Testing a local energy checked on a grid for a sextic single well

(a) A particle on the line has H = −d²/dx² + V with V = x⁶ − x³ (ħ²/2m = 1). E₀ is its lowest energy. Let C be the least value of Hξ/ξ at x = −1, 0 and 1, where ξ > 0 has −ξ′/ξ = 3x³/4 + 3x/4. Prove or refute the claim E₀ ≥ C.
(b) As in (a), with V = 2x⁶ − x³ and −ξ′/ξ = 5x³/12 + 13x/12.
(c) As in (a), with V = 9x⁶ − x³ and −ξ′/ξ = 41x/12 − 23x³/12.

Bounds are rounded outwards (lower ones down, upper ones up), and in the proof C is rounded towards E₀. Gaps and percentages come from the rounded numbers as printed.

(a) The local energy is x⁶ − x³ + (9x²/4 + 3/4) − (9x⁶/16 + 9x⁴/8 + 9x²/16) = 7x⁶/16 − 9x⁴/8 − x³ + 27x²/16 + 3/4, with the values
  x = −1: 7/16 − 9/8 + 1 + 27/16 + 3/4 = 11/4
  x = 0: 3/4
  x = 1: 7/16 − 9/8 − 1 + 27/16 + 3/4 = 3/4
so C = 3/4 = 0.75. But at x = 3/2 it is 5103/1024 − 729/128 − 27/8 + 243/64 + 3/4 = 471/1024, which is lower, so Barta's inequality with ξ does not give C.

For real W(x), integrating ‖ψ′ + Wψ‖² by parts gives H = A†A + U, with A = d/dx + W and U = V + W′ − W². As A†A ≥ 0, E₀ ≥ inf U, and a number lies under U if the difference can be written with no negative term. With W = kx³ + bx + a, U = (1 − k²)x⁶ − 2bkx⁴ − (2ak + 1)x³ + (3k − b²)x² − 2abx + b − a², and inf U is largest near a = −0.222, b = 0.985 and k = 0.559. For W = x³/2 + 15x/16 − 3/16,
  W′ = 3x²/2 + 15/16 and W² = x⁶/4 + 15x⁴/16 − 3x³/16 + 225x²/256 − 45x/128 + 9/256
  U = 3x⁶/4 − 15x⁴/16 − 13x³/16 + 159x²/256 + 45x/128 + 231/256
  U − 13/16 = (x + 1/4)²[(x − 1)²[(3/4)(x + 3/4)² + 863/4288] + (343/4288)(x − 165/98)²] + (117/7168)(x − 3/2)² ≥ 0
so E₀ ≥ 13/16 > 0.812. That exceeds C, so the claim is true here.

Upper bound. The mean energy of any trial state is at least E₀. Take ψ = φ = e^(−(x − 1/6)²), so that ψ′/φ = 1/3 − 2x. Averaging over the normalized φ², x is Gaussian with mean 1/6 and variance 1/4, so ⟨x⟩ = 1/6, ⟨x²⟩ = 5/18, ⟨x³⟩ = 7/54 and ⟨x⁶⟩ = 3679/11664. Then
  kinetic = ⟨4x² − 4x/3 + 1/9⟩ = 10/9 − 2/9 + 1/9 = 1
  potential = ⟨x⁶ − x³⟩ = 3679/11664 − 7/54 = 2167/11664
and E₀ ≤ 1 + 2167/11664 = 13831/11664 < 1.186.

So 0.812 ≤ E₀ ≤ 1.186, a gap of 28% of the zero-point energy (1.33). Numerically (uncertified) E₀ ≈ 1.0806. On the same scale the lower bound misses it by 20%, and the upper by 7.9%. C = 0.75 lies below the numerical E₀ by 25% of that scale.

(b) The local energy is 2x⁶ − x³ + (5x²/4 + 13/12) − (25x⁶/144 + 65x⁴/72 + 169x²/144) = 263x⁶/144 − 65x⁴/72 − x³ + 11x²/144 + 13/12, with the values
  x = −1: 263/144 − 65/72 + 1 + 11/144 + 13/12 = 37/12
  x = 0: 13/12
  x = 1: 263/144 − 65/72 − 1 + 11/144 + 13/12 = 13/12
so C = 13/12 < 1.084. But at x = 2/3 it is 1052/6561 − 130/729 − 8/27 + 11/324 + 13/12 = 10537/13122, which is lower, so Barta's inequality with ξ does not give C.

With W = kx³ + bx + a, U = (2 − k²)x⁶ − 2bkx⁴ − (2ak + 1)x³ + (3k − b²)x² − 2abx + b − a², and inf U is largest near a = −0.181, b = 1.25 and k = 0.805. For W = 13x³/16 + 5x/4 − 3/16,
  W′ = 39x²/16 + 5/4 and W² = 169x⁶/256 + 65x⁴/32 − 39x³/128 + 25x²/16 − 15x/32 + 9/256
  U = 343x⁶/256 − 65x⁴/32 − 89x³/128 + 7x²/8 + 15x/32 + 311/256
  U − 23/20 = (x − 1)²[(343/256)(x² + x + 1/5)² + (9/80)(x + 7/24)² + 281/179200] + (45/1792)(x − 1/15)² ≥ 0
so E₀ ≥ 23/20 = 1.15. That exceeds C, so the claim is true here.

Upper bound. Take ψ = φ = e^(−x²), so that ψ′/φ = −2x. Averaging over the normalized φ², x is Gaussian with mean 0 and variance 1/4, so ⟨x²⟩ = 1/4, ⟨x³⟩ = 0 and ⟨x⁶⟩ = 15/64. Then
  kinetic = ⟨4x²⟩ = 1
  potential = ⟨2x⁶ − x³⟩ = 15/32
and E₀ ≤ 1 + 15/32 = 47/32 < 1.469.

So 1.150 ≤ E₀ ≤ 1.469, a gap of 22% of the zero-point energy (1.45). Numerically (uncertified) E₀ ≈ 1.3298. On the same scale the lower bound misses it by 12%, and the upper by 9.6%. C ≈ 1.0833 lies below the numerical E₀ by 17% of that scale.

(c) The local energy is 9x⁶ − x³ + (41/12 − 23x²/4) − (529x⁶/144 − 943x⁴/72 + 1681x²/144) = 767x⁶/144 + 943x⁴/72 − x³ − 2509x²/144 + 41/12, with the values
  x = −1: 767/144 + 943/72 + 1 − 2509/144 + 41/12 = 65/12
  x = 0: 41/12
  x = 1: 767/144 + 943/72 − 1 − 2509/144 + 41/12 = 41/12
so C = 41/12 > 3.41. But at x = 1/2 it is 767/9216 + 943/1152 − 1/8 − 2509/576 + 41/12 = −499/3072, which is lower, so Barta's inequality with ξ does not give C.

Take ψ = φ = e^(−3x²/2), so that ψ′/φ = −3x. Averaging over the normalized φ², x is Gaussian with mean 0 and variance 1/6, so ⟨x²⟩ = 1/6, ⟨x³⟩ = 0 and ⟨x⁶⟩ = 5/72. Then
  kinetic = ⟨9x²⟩ = 3/2
  potential = ⟨9x⁶ − x³⟩ = 5/8
and E₀ ≤ 3/2 + 5/8 = 17/8 < 2.13. That is less than C, so the claim is false.

A valid lower bound. With W = kx³ + bx + a, U = (9 − k²)x⁶ − 2bkx⁴ − (2ak + 1)x³ + (3k − b²)x² − 2abx + b − a², and inf U is largest near a = −0.0962, b = 1.86 and k = 1.73. For W = 5x³/3 + 11x/6 − 1/12,
  W′ = 5x² + 11/6 and W² = 25x⁶/9 + 55x⁴/9 − 5x³/18 + 121x²/36 − 11x/36 + 1/144
  U = 56x⁶/9 − 55x⁴/9 − 13x³/18 + 59x²/36 + 11x/36 + 263/144
  U − 9/5 = (x − 3/4)²[(56/9)(x² + 3x/4 + 1/16)² + (1/9)(x + 1/8)² + 3155/206016] + (14045/309024)(x + 139/530)² ≥ 0
so E₀ ≥ 9/5 = 1.8.

So 1.80 ≤ E₀ ≤ 2.13, a gap of 17% of the zero-point energy (2.00). Numerically (uncertified) E₀ ≈ 1.976. On the same scale the lower bound misses it by 8.8%, and the upper by 7.7%. C ≈ 3.417 lies above the numerical E₀ by 72% of that scale.